Ground-state bootstrap of a ring of quartic oscillators

On the whole of ℝ⁴, with ħ = 1, H = 0.5p_x² + p_y² + 0.5p_z² + 0.5p_w² + V and
  V = (x⁴ + y⁴ + z⁴ + w⁴) + (xw + yz + zw) + 0.25(x − y)².
Bound the ground energy E₀ on both sides.

Bounds, including derived ones, are rounded outwards (lower ones down, upper ones up). Widths, growth factors and percentages come from the printed numbers.

Expanded, V = x⁴ + y⁴ + z⁴ + w⁴ + 0.25x² − 0.5xy + xw + 0.25y² + yz + zw. The ground state is invariant under (x, y, z, w) → (−x, −y, −z, −w). The partial derivatives of V are
  V_x = 4x³ + 0.5x − 0.5y + w
  V_y = 4y³ − 0.5x + 0.5y + z
  V_z = 4z³ + y + w
  V_w = 4w³ + x + z
Stationarity, ⟨[H, O]⟩ = 0, gives
  O = xp_x: ⟨p_x²⟩ = 4⟨x⁴⟩ + 0.5⟨x²⟩ − 0.5⟨xy⟩ + ⟨xw⟩
  O = yp_y: ⟨p_y²⟩ = 2⟨y⁴⟩ − 0.25⟨xy⟩ + 0.25⟨y²⟩ + 0.5⟨yz⟩
  O = zp_z: ⟨p_z²⟩ = 4⟨z⁴⟩ + ⟨yz⟩ + ⟨zw⟩
  O = wp_w: ⟨p_w²⟩ = 4⟨w⁴⟩ + ⟨xw⟩ + ⟨zw⟩
  O = 2xp_y − yp_x: −4⟨x³y⟩ + 8⟨xy³⟩ − ⟨x²⟩ + 0.5⟨xy⟩ + 2⟨xz⟩ + 0.5⟨y²⟩ − ⟨yw⟩ = 0
  O = xp_z − zp_x: −4⟨x³z⟩ + 4⟨xz³⟩ + ⟨xy⟩ − 0.5⟨xz⟩ + ⟨xw⟩ + 0.5⟨yz⟩ − ⟨zw⟩ = 0
So E₀ = ⟨ε⟩, with ε = 3x⁴ + 3y⁴ + 3z⁴ + 3w⁴ + 0.5x² − xy + 2xw + 0.5y² + 2yz + 2zw.

Every state has ⟨O†O⟩ ≥ 0, and the ground state also has ⟨O†[H, O]⟩ ≥ 0, as O cannot lower its energy. For O = ∂_x + W, with a polynomial W, these are ⟨P⟩ ≥ 0 and ⟨N⟩ ≥ 0, where
  P = xV_x + W² − W_x, N = ½V_xx − 2WV_x + 0.5W_x² + W_y² + 0.5W_z² + 0.5W_w², and likewise in the other variables, with their own ⟨p²⟩ from above as the first term of P.

From below:
  O = ∂_x + 1.4x − 0.1y + 0.4w: P₁ = 4x⁴ + 2.46x² − 0.78xy + 2.12xw + 0.01y² − 0.08yw + 0.16w² − 1.4
  O = ∂_y − 0.1x + 1.1y + 0.3z: P₂ = 2y⁴ + 0.01x² − 0.47xy − 0.06xz + 1.46y² + 1.16yz + 0.09z² − 1.1
  O = ∂_z + 0.3y + 1.3z + 0.4w: P₃ = 4z⁴ + 0.09y² + 1.78yz + 0.24yw + 1.69z² + 2.04zw + 0.16w² − 1.3
  O = ∂_w + 0.4x + 0.4z + 1.3w: P₄ = 4w⁴ + 0.16x² + 0.32xz + 2.04xw + 0.16z² + 2.04zw + 1.69w² − 1.3
  ε − 0.5P₁ − P₂ − 0.5P₃ − 0.5P₄ = x⁴ + y⁴ + z⁴ + w⁴ − 0.82x² − 0.14xy − 0.1xz − 0.08xw − 1.01y² − 0.05yz − 0.08yw − 1.015z² − 0.04zw − 1.005w² + 3.1
This is 1.9 plus a sum of squares, whose exact Gram matrix has size 11.
Hence E₀ ≥ 1.9.

From above:
  O = ∂_x + 2.7x: N₅ = −21.6x⁴ + 3.3x² + 2.7xy − 5.4xw + 3.895
  O = ∂_y + 2.1y + 0.1z: N₆ = −16.8y⁴ − 0.8y³z + 2.1xy + 0.1xz + 3.9y² − 4.3yz − 0.2z² + 4.665
  O = ∂_z + 0.1y + 2.8z + 0.1w: N₇ = −0.8yz³ − 22.4z⁴ − 0.8z³w − 0.2y² − 5.6yz − 0.4yw + 6z² − 5.6zw − 0.2w² + 3.935
  O = ∂_w + 0.1z + 2.8w: N₈ = −0.8zw³ − 22.4w⁴ − 0.2xz − 5.6xw − 0.2z² − 5.6zw + 6w² + 3.925
  −ε − 0.19N₅ − 0.24N₆ − 0.17N₇ − 0.17N₈ = 1.104x⁴ + 1.032y⁴ + 0.192y³z + 0.136yz³ + 0.808z⁴ + 0.136z³w + 0.136zw³ + 0.808w⁴ − 1.127x² − 0.017xy + 0.01xz − 0.022xw − 1.402y² − 0.016yz + 0.068yw − 0.938z² − 0.096zw − 0.986w² − 3.19585
This is −4.8 plus a sum of squares, whose exact Gram matrix has size 11.
Hence E₀ ≤ 4.8.

Give weight 1 to x, y, z and w and weight 2 to each momentum. Both conditions, for all O up to a total weight, and stationarity, for products of two such O, form a semidefinite program in the moments. Its least and greatest ⟨H⟩ bound E₀, and its duals are checked exactly. The width between the bounds is relative to the zero-point energy, E₀ − min V ≈ 3.52.

constraints | free moments | lower | upper | width | seconds
⟨V⟩ with position moments only | 45 | −0.3751 | none | — | 0.05
weight 2, without ⟨O†[H, O]⟩ ≥ 0 | 39 | 2.18 | none | — | 0.07
weight 2 (19 operators) | 39 | 2.18 | 4.57 | 0.68 | 0.09
weight 3 (55 operators) | 143 | 3.137 | 3.27 | 0.038 | 3

Trial states give E₀ ≤ 3.223 (Hartree product) and E₀ ≤ 3.148 (15 oscillator states a variable).

With constraints left out at weight 3, each bound's distance from the opposite end of the best interval, [3.137, 3.148], grows by the factor in brackets:

restriction | lower | upper
no O above weight 2 mixes variables | 3.132 (×1.5) | 3.30 (×1.2)
no O above weight 2 mixes three variables | 3.137 (×1.0) | 3.27 (×1.0)
⟨O†[H, O]⟩ ≥ 0 only to weight 2, stationarity kept | 2.18 (×88) | 4.57 (×11)
no O of weight 3 acts on x | 2.95 (×18) | 3.55 (×3.1)
no O of weight 3 acts on w | 2.91 (×22) | 3.56 (×3.2)

The same constraints bound other means. The further columns are uncertified.

mean of | certified at weight 3 | a loose optimum at weight 2, without ⟨O†[H, O]⟩ ≥ 0 | Hartree product state
x² | [0.268, 0.288] | 0.40 | 0.27
y² | [0.339, 0.360] | 0.50 | 0.35
z² | [0.287, 0.319] | 0.48 | 0.29
w² | [0.287, 0.320] | 0.48 | 0.29
xy | [0.008, 0.030] | 0.036 | 0 within 10⁻⁴
zw | [−0.073, −0.036] | −0.17 | 0 within 10⁻⁴
yw | [−0.007, 0.020] | 0.036 | 0 within 10⁻⁴
x⁴ | [0.211, 0.225] | 0.16 | 0.20
p_x² | [0.934, 0.969] | 0.69 | 0.94

The covariance of x and y is in [0.008, 0.030], so they are correlated. The variance of z is at least 0.287, so the dipole sum rule makes its polarizability at least 4 × 0.287² ≥ 0.329. A Gaussian with variances 0.26, 0.33, 0.28 and 0.28 gives E₀ ≤ 3.279, above the best upper bound by 3.7% of the zero-point energy.